Casimir bounds for spins 3/2 on a polyhedron of 16 triangles and 4 quadrilaterals

All 14 sites have spin s = 3/2. H = Σ J Sᵢ·Sⱼ over 32 bonds:
J = 1 on the path 1–2–…–14, 1–5, 1–6, 1–7, 2–5, 2–7, 3–5, 3–7, 4–7, 4–10, 5–11, 6–13, 8–10, 8–13, 9–13, 9–14, 10–12, 10–14, 11–13, 12–14
Bound E₀, the lowest of its 2.7×10⁸ energies, by splitting H into solvable pieces.

Bounds, including those in the coupled state's steps, are rounded outwards (lower ones down, upper ones up). Gaps, the slack and its shares come from the printed numbers.

If H is a sum of pieces, E₀ is at least the sum of their lowest eigenvalues. S(A) sums the spins on the sites A, so S(A)² = Σ s(s+1) + 2Σ Sᵢ·Sⱼ. Two such spins of sizes a and b, coupled to c (written a ⊗ b → c), have S(A)·S(B) = [c(c+1) − a(a+1) − b(b+1)]/2. Images are under the 8 symmetries generated by (5 7)(8 11)(9 12), (1 3)(4 6)(10 13) and (1 12 3 9)(2 14)(4 8 6 11)(5 10 7 13).

Minimizing each bond, E₀ ≥ −32×(3/2)×(3/2 + 1) = −120. That would need S₅·S(1,2,3,4,6,11) = −6×3.75 = −22.5, below its minimum −15.

A star is a site with some of its neighbours. A linear program shares the couplings among stars:
  0.5 S₅·S(1,2,3,4,6,11) ≥ −0.5×(3/2)×(9 + 1) = −7.5; likewise S₇·S(1,2,3,4,6,8), S₁₀·S(4,8,9,11,12,14) and S₁₃·S(6,8,9,11,12,14)
  0.5 S₁·S(2,5,6,7) ≥ −0.5×(3/2)×(6 + 1) = −5.25; likewise S₃·S(2,4,5,7), S₉·S(8,10,13,14) and S₁₂·S(10,11,13,14)
  0.5 S₂·S(1,3,5,7) ≥ −0.5×(3/2)×(6 + 1) = −5.25; likewise S₁₄·S(9,10,12,13)
  0.5 S₄·S(3,5,7,10) ≥ −0.5×(3/2)×(6 + 1) = −5.25; likewise S₆·S(1,5,7,13), S₈·S(7,9,10,13) and S₁₁·S(5,10,12,13)
Pairs in several pieces get their full J: 2×0.5 = 1 on 1–2, 1–5, 1–6, 2–5, 4–5, 4–10 (and pairs equivalent by symmetry). So E₀ ≥ −4×7.5 − 4×5.25 − 2×5.25 − 4×5.25 = −82.5. No weights do better: ⟨Sᵢ·Sⱼ⟩ = −3 on 1–2; −2.4375 on 1–5; −2.625 on 1–6; −2.25 on 2–5, 4–5; −3.375 on 4–10 (and images) obeys all such inequalities at this energy. But it makes S(1,2,5)² = 11.25 + 2×(−3 − 2.4375 − 2.25) = −4.125, below its minimum 0.75.

Adding triangles:
  0.25 S(1,2,5)² ≥ 0.25×(1/2)×(3/2) = 0.1875 [8 images]
  0.25 S(1,5,6)² ≥ 0.25×(1/2)×(3/2) = 0.1875 [8 images]
  0.5 S₄·S(5,10) ≥ −0.5×(3/2)×(3 + 1) = −3 [8 images]
Pairs in several pieces get their full J: 2×0.5 = 1 on 1–2, 1–5, 1–6, 2–5, 4–5, 4–10 (and pairs equivalent by symmetry). Subtract the squares' s(s+1) terms, 12×3.75 = 45. So E₀ ≥ 8×0.1875 + 8×0.1875 − 8×3 − 45 = −66. Bicliques such as S(5,7)·S(1,2,3,4,6) gain nothing.

S(A)², S(B)² and S(A)·S(B) commute, so mixed pieces are solvable too, bonded or not:
  S₂·S(1,3,5,7) + 0.28 S(1,3,5,7)² is least at 3/2 ⊗ 2 → 1/2: (−4.5) + 0.28×6 = −2.82 [2 images]
  0.8 S₄·S(3,5,7,10) + 0.12 S(3,5,7,10)² is least at 3/2 ⊗ 5 → 7/2: 0.8×(−9) + 0.12×30 = −3.6 [4 images]
  −0.24 S₅·S(10,11,12,13) + 0.1 S(10,11,12,13)² is least at 3/2 ⊗ 1 → 5/2: −0.24×1.5 + 0.1×2 = −0.16 [4 images]
  −0.56 S₁·S₃ ≥ −0.56×(3/2)×(3/2) = −1.26; likewise S₉·S₁₂
  0.44 S₄·S₁₀ ≥ −0.44×(3/2)×(3/2 + 1) = −1.65; likewise S₅·S₁₁, S₆·S₁₃ and S₇·S₈
  −1.44 S₅·S₇ ≥ −1.44×(3/2)×(3/2) = −3.24; likewise S₁₀·S₁₃
Pairs in several pieces get their full J: 0.56 − 0.56 = 0 on 1–3; 0.56 + 0.24 + 0.2 = 1 on 1–5; 0.8 + 0.2 = 1 on 1–6, 4–5; 0.24 − 0.24 = 0 on 1–13; 0.8 + 0.44 − 0.24 = 1 on 4–10; 0.56 + 2×0.24 + 2×0.2 − 1.44 = 0 on 5–7; 2×0.24 − 2×0.24 = 0 on 5–10 (and pairs equivalent by symmetry). Subtract the squares' s(s+1) terms, 5.76×3.75 = 21.6. So E₀ ≥ −2×2.82 − 4×3.6 − 4×0.16 − 2×1.26 − 4×1.65 − 2×3.24 − 21.6 = −57.88.

Any state's mean energy bounds E₀ from above. A collinear state with 2, 4, 6, 8, 9, 11, 12 down frustrates 1–5, 1–7, 3–5, 3–7, 8–9, 10–14, 11–12, 13–14 and gives −24×2.25 + 8×2.25 = −36. In a coupled state Sᵢ acts as gᵢS(A) (projection theorem), with g = 1 at first. Joining A to B adds the energy K times the product S(A)·S(B), where K = Σ J gᵢgⱼ over the bonds between them:
  Align S(1,3) to 3: g = 1/2.
  Align S(4,8,11) to 9/2: g = 1/3.
  Align S(5,7) to 3: g = 1/2.
  Align S(9,12) to 3: g = 1/2.
  S(9,12) with S₁₄, 3 ⊗ 3/2 → 5/2: product (8.75 − 12 − 3.75)/2 = −3.5, K = 2×1×(1/2) = 1, energy −3.5; g scales by (12 − 3.5)/8.75 = 34/35 and 1/35.
  S(4,8,11) with S(9,12,14), 9/2 ⊗ 5/2 → 7: product (56 − 24.75 − 8.75)/2 = 11.25, K = 2×1×(1/3)×(17/35) = 34/105, energy 51/14; g scales by (24.75 + 11.25)/56 = 9/14 and 5/14.
  S(4,8,9,11,12,14) with S₁₀, 7 ⊗ 3/2 → 11/2: product (35.75 − 56 − 3.75)/2 = −12, K = 3×1×(3/14) + 2×1×(17/98) + 1×(1/98) = 1, energy −12; g scales by (56 − 12)/35.75 = 16/13 and −3/13.
  S(1,3) with S₂, 3 ⊗ 3/2 → 5/2: product (8.75 − 12 − 3.75)/2 = −3.5, K = 2×1×(1/2) = 1, energy −3.5; g scales by (12 − 3.5)/8.75 = 34/35 and 1/35.
  S(4,8…12,14) with S₆, 11/2 ⊗ 3/2 → 7: product (56 − 35.75 − 3.75)/2 = 8.25, K = 0, energy 0; g scales by (35.75 + 8.25)/56 = 11/14 and 3/14.
  S(4,6,8…12,14) with S₁₃, 7 ⊗ 3/2 → 11/2: product (35.75 − 56 − 3.75)/2 = −12, K = 1×(3/14) + 2×1×(132/637) + 2×1×(748/4459) + 1×(44/4459) = 1241/1274, energy −7446/637; g scales by (56 − 12)/35.75 = 16/13 and −3/13.
  S(1,2,3) with S(4,6,8…14), 5/2 ⊗ 11/2 → 8: product (72 − 8.75 − 35.75)/2 = 13.75, K = 1×(24/91)×(17/35) + 1×(2112/8281)×(17/35) < 0.251978, energy < 3.4647; g scales by (8.75 + 13.75)/72 = 5/16 and 11/16.
  S(1,2,3,4,6,8…14) with S(5,7), 8 ⊗ 3 → 5: product (30 − 72 − 12)/2 = −27, K = 4×1×(17/112)×(1/2) + 2×1×(1/112)×(1/2) + 4×1×(1452/8281)×(1/2) + 2×1×(33/182)×(1/2) > 0.844500, energy < −22.8015.
So E₀ ≤ −2×3.5 + 51/14 − 12 − 7446/637 + 3.4647 − 22.8015 < −46.383, with S = 5.

method | certified E₀ | relative gap to −50.349
32 bonds | ≥ −120.000 | 138%
+ 338 stars | ≥ −82.500 | 64%
+ 16 triangles | ≥ −66.000 | 31%
+ 74 bicliques | ≥ −66.000 | 31%
18 pieces as above | ≥ −57.880 | 15%
best mixed pieces found on pairs, ≤ 6 connected sites, stars or bicliques (0.4 s) | ≥ −55.551 | 10%
SDP, ⟨O†O⟩ ≥ 0 for O linear in the spins (22 moments, <0.1 s) | ≥ −71.091 | 41%
SDP, O quadratic (704 moments, 0.9 s) | ≥ −51.124 | 1.5%
collinear | ≤ −36.000 | 28%
coupled | ≤ −46.383 | 7.9%
matrix-product state (80 multiplets kept, S = 2, 10 s) | ≤ −50.349 | 0

Uncertified ⟨Sᵢ·Sⱼ⟩, averaged over images, in the matrix-product state (coupled state in brackets): −2.12 (−1.75) on 1–2, −0.77 (−2.05) on 1–5, −0.87 (1.78) on 1–6, −1.19 (−0.12) on 2–5, −2.18 (−2.47) on 4–5, −2.52 (−2.47) on 4–10. The last split's slack, −50.349 + 57.88 = 7.531, divides among its pieces by how far their means in that state (from unrounded correlations) exceed their minima:
piece | mean | minimum | share with images
S₂·S(1,3,5,7) + 0.28 S(1,3,5,7)² | −1.7 | −2.82 | 30%
0.44 S₄·S₁₀ | −1.11 | −1.65 | 29%
−0.24 S₅·S(10,11,12,13) + 0.1 S(10,11,12,13)² | 0.21 | −0.16 | 20%
0.8 S₄·S(3,5,7,10) + 0.12 S(3,5,7,10)² | −3.264 | −3.6 | 18%
−1.44 S₅·S₇ | −3.14 | −3.24 | 3%
−0.56 S₁·S₃ | −1.212 | −1.26 | 1%
Rounding makes the shares total 101%.